Quantum Max Cut on a graph with 6 vertices and 9 edges, with weights

On 6 qubits, hᵢⱼ = (1 − SWAPᵢⱼ)/2 projects on a singlet. Bound the top eigenvalue λ of Σ w hᵢⱼ over the 9 edges:
w = 2 on 1–2, 1–4, 2–3, 2–4, 3–4, 4–5, 4–6
w = 1 on 2–5, 5–6

Bounds are rounded outwards (lower ones down, upper ones up). Percentages come from the printed bounds, and the share of λ that the matching achieves is rounded down.

Any state's score bounds λ from below. A maximum cut, {1,3,5,6} | {2,4}, misses 2–4, 5–6, and scores 13/2 as a product state. Singlets on the matching 1–4, 2–3, 5–6 leave 1/4 on the other edges, and score 5 + 11/4 = 7.75.

From above, a star of d edges has Σh ≤ (d+1)/2, so the positive parts of 2⟨h⟩ − 1 form a fractional matching. Its dual, yᵢ + yⱼ ≥ w with y = 2 on {2,4} and 1 on {5} (0 elsewhere), gives λ ≤ (16 + 5)/2 = 10.5.

Squares of Hermitian operators are nonnegative, and expand by h² = h and {hᵢⱼ, hᵢₖ} = (hᵢⱼ + hᵢₖ − hⱼₖ)/2.
  (5 − 3(h₁₂ + h₂₃ + h₂₄) − h₂₅)² = 25 − 10.5(h₁₂ + h₂₃ + h₂₄) − 4.5(h₂₅ + h₁₃ + h₁₄ + h₃₄) − 1.5(h₁₅ + h₃₅ + h₄₅), weight 8
  (7 − 4(h₁₂ + h₂₃ + h₂₄) − 2h₂₅)² = 49 − 20(h₁₂ + h₂₃ + h₂₄) − 12h₂₅ − 8(h₁₃ + h₁₄ + h₃₄) − 4(h₁₅ + h₃₅ + h₄₅), weight 3
  (7 − 3(h₁₄ + h₃₄ + h₄₆) − 2h₄₅)² = 49 − 21(h₁₄ + h₃₄ + h₄₆) − 15h₄₅ − 4.5(h₁₃ + h₁₆ + h₃₆) − 3(h₁₅ + h₃₅ + h₅₆), weight 4
  (3 − 2(h₄₅ + h₄₆ + h₅₆))² = 9 − 6(h₄₅ + h₄₆ + h₅₆), weight 10
The weighted sum is ≥ 0, with constant 8×25 + 3×49 + 4×49 + 10×9 = 633. Dropping non-edges, each coefficient of −h should reach 72w:
  1–2, 2–3: 8×10.5 + 3×20 = 144
  1–4, 3–4: 8×4.5 + 3×8 + 4×21 = 144
  2–4: 8×10.5 + 3×20 = 144
  2–5: 8×4.5 + 3×12 = 72
  4–5: 8×1.5 + 3×4 + 4×15 + 10×6 = 144
  4–6: 4×21 + 10×6 = 144
  5–6: 4×3 + 10×6 = 72
So λ ≤ 633/72 < 8.7917.

Diagonalization certifies 8.42976 ≤ λ ≤ 8.42977. Measured from the lower end, the stars are 25% off and these squares 4.3%. At level k of a hierarchy, a semidefinite program finds the best sum of squares of degree-k polynomials in Paulis or swaps:
  Pauli level 1 (11 moments): λ ≤ 11.5001, 36% off
  swap level 1 (38 moments): λ ≤ 8.4862, 0.67% off
  Pauli level 2 (38 moments): λ ≤ 8.4413, 0.14% off
  swap level 2 (47 moments, 0.1 s): λ ≤ 8.42977, <0.001% off

Uncertified ⟨h⟩ at swap level 1 (in brackets, the top eigenstate), for one edge of each symmetry class: 0.73 (0.72) on 1–2, 0.60 (0.56) on 1–4, 0.07 (0.07) on 2–4, 0.46 (0.53) on 2–5, 0.54 (0.64) on 4–5, 0.55 (0.67) on 4–6, 0.36 (0.02) on 5–6.

Total spin 3 scores 0. For each lower total spin S, the top eigenvalue, and its bound from swap level 1 with ⟨hS²⟩ = S(S+1)⟨h⟩ imposed:
  S = 2, irrep [5,1], dimension 6 − 1 = 5: 6; bound 6.001
  S = 1, irrep [4,2], dimension 15 − 6 = 9: x/2 ≈ 8.430, where x³ − 40x² + 523x − 2240 = 0; bound 8.430
  S = 0, irrep [3,3], dimension 20 − 15 = 5: x/2 ≈ 8.319, where x³ − 40x² + 519x − 2168 = 0; bound 8.320
Only S = 1 has a bound reaching λ.

By the printed squares alone, the matching achieves 7.75/8.7917 ≥ 88.1% of λ.